TM gap above band 4 of a centred rectangular photonic crystal of round rods, with plane group c2mm

Light in the plane of an infinite crystal obeys −∇²E = (2πν)² εE, for the field perpendicular to the plane, where ν is 1 over the vacuum wavelength. The cell is spanned by perpendicular vectors of lengths 1 and 0.8, with the extra translation (1/2, 1/2). With centres in fractional coordinates, ε = 16 in discs of radius 0.03 centred at (1/4, 1/4) and (1/4, 3/4); ε = 16 in discs of radius 0.05 centred at (0, 0.2) and (0, 0.8); and ε = 1 elsewhere. Bound max ν₄(k) and min ν₅(k) over the Brillouin zone.

Bounds, including that on |k|, are rounded outwards (lower ones down, upper ones up). So are the percentages that bound gap/midgap, which come from the printed bounds on ν.

Wave vectors are listed in the reciprocal basis, so exp(2πi G·r) is periodic for integers G = (h, j) with h + j even, and |G|² = h² + 1.5625j². The discs fill f = 4×π×0.03²/0.8 ≈ 0.01414 and 4×π×0.05²/0.8 ≈ 0.03927 of the cell. So ε has mean 1.801 and Fourier coefficients 15 × Σ f F S, where F = 2J₁(x)/x at x = 2π|G| × radius, and S is the mean of exp(−2πi G·r) over the centres. These are the first few, with each entry calculated from unrounded values:

G | G² | x | F | S | coefficient
(1, 1) | 2.5625 | 0.30, 0.50 | 0.989, 0.969 | 0, 0.309 | 0.176
(2, 0) | 4 | 0.38, 0.63 | 0.982, 0.951 | −1, 1 | 0.352
(0, 2) | 6.25 | 0.47, 0.79 | 0.972, 0.925 | −1, −0.809 | −0.647
(2, 2) | 10.25 | 0.60, 1.01 | 0.955, 0.879 | 1, −0.809 | −0.216
(3, 1) | 10.5625 | 0.61, 1.02 | 0.954, 0.875 | 0, 0.309 | 0.159
(1, 3) | 15.0625 | 0.73, 1.22 | 0.935, 0.825 | 0, −0.809 | −0.393
(4, 0) | 16 | 0.75, 1.26 | 0.931, 0.815 | 1, 1 | 0.678

Write [g] for a function's matrix in the kept plane waves. Ritz's method, with [ε], gives upper bounds. By Cauchy–Schwarz, multiplication by a positive g is at least the operator that is [1/g]⁻¹ on those waves and 0 on the rest. Apply that to g = c − ε, with a constant c > 16. The omitted waves then decouple and see ε = c. So replacing [ε] by c − [1/g]⁻¹ gives lower bounds, so long as each omitted wave has |k + G|² ≥ cν².

Symmetry and time reversal leave 1/4 of the zone, a quadrilateral with corners Γ = (0, 0), (1, 0), (1, 9/50) and (0, 41/50). There |k| ≤ 1.025, so c = (least omitted |G| − 1.025)²/1.58², rounded down, serves up to ν = 1.58. Where a coarse search puts the edges:

waves | next G² | c | ν₄ at (1, 0) | ν₅ at (1, 0) | time
17 | 15.0625 | 3.26 | ≤ 1.207, no lower bound | ≤ 1.278, no lower bound | 4 ms
41 | 36 | 9.91 | ≤ 1.201, no lower bound | ≤ 1.202, no lower bound | 6 ms
131 | 104 | 33.7 | [1.073, 1.145] | [1.181, 1.197] | 37 ms
349 | 281 | 99.2 | [1.1250, 1.1341] | [1.1924, 1.1943] | 0.3 s

With 349 waves, the symmetry points and corners have:

k | vacuum ν² | ν₄ | ν₅
Γ | 0, 41/16 (×4) | [1.046, 1.056] | [1.464, 1.471]
(1/2, 1/2) | 0.64 (×2), 2.64 (×2), 3.77 (×2) | [1.011, 1.019] | [1.419, 1.425]
(1, 0) | 1 (×2), 25/16 (×2), 89/16 (×4) | [1.125, 1.135] | [1.192, 1.195]
(1, 9/50) | 1.05 (×3), 2.18, 5.05 (×2) | [1.095, 1.103] | [1.249, 1.255]

The quadratic form is convex in k. So on a triangle, the top Ritz value in the centre's four lowest states is greatest at a corner, and bounds ν₄ from above. Five triangles give ν₄ ≤ 1.175:

corners | its ν there
Γ, (1/2, 0), (1/2, 9/100) | 1.074, 1.104, 1.101
Γ, (1/2, 1/2), (0, 41/50) | 1.174, 1.062, 1.143
Γ, (1, 9/50), (1/2, 1/2) | 1.171, 1.175, 1.037
(1/2, 0), (1, 0), (1/2, 9/100) | 1.107, 1.164, 1.101
(1/2, 9/100), (1, 0), (1, 9/50) | 1.125, 1.149, 1.115

For ν₅, take the lower-bound form, replace it by its tangent in k at the centre, and add a large penalty, of rank four, on its own four lowest states there. The least eigenvalue is then at most ν₅², and concave in k, so it's least at a corner. Five triangles give ν₅ ≥ 1.138:

corners | its ν there
Γ, (1/2, 0), (1/2, 9/100) | 1.436, 1.282, 1.286
Γ, (1/2, 1/2), (0, 41/50) | 1.348, 1.376, 1.156
Γ, (1, 9/50), (1/2, 1/2) | 1.355, 1.143, 1.380
(1/2, 0), (1, 0), (1/2, 9/100) | 1.280, 1.138, 1.287
(1/2, 9/100), (1, 0), (1, 9/50) | 1.256, 1.164, 1.226

Now bisect the worst cell repeatedly, each half keeping its parent's bound if that is better.

triangles | max ν₄ ≤ | min ν₅ ≥ | gap/midgap ≥ | time
2 + 2 | 1.245 | 1.048 | not proved | 0.2 s
5 + 5 | 1.175 | 1.138 | not proved | 0.6 s
20 + 20 | 1.137 | 1.188 | 4.3% | 2.5 s
80 + 80 | 1.135 | 1.192 | 4.8% | 9.9 s

So 1.135 < ν < 1.192 has no TM mode. Conversely ν₄ ≥ 1.125 at (1, 0) and ν₅ ≤ 1.1943 there too, which encloses both edges and limits the ratio to 6.0%. Before rounding, the cutoff's uncertainty in those two levels makes up nearly all of the enclosures' combined width. Those two Ritz states hold 80% and 9.5% of their electric energy where ε = 16.

TE modes fill this gap: band 3 runs from below 0.996 at (1, 9/50) to above 1.471 at (1/2, 1/2).

With 143 waves and other sizes:

radius | max ν₄ | min ν₅
0.015, 0.035 | [1.267, 1.449] | [1.322, 1.535]
0.025, 0.045 | [1.090, 1.246] | [1.193, 1.260]
0.035, 0.055 | [0.976, 1.051] | [1.147, 1.176]
0.045, 0.065 | [0.868, 0.913] | [1.071, 1.111]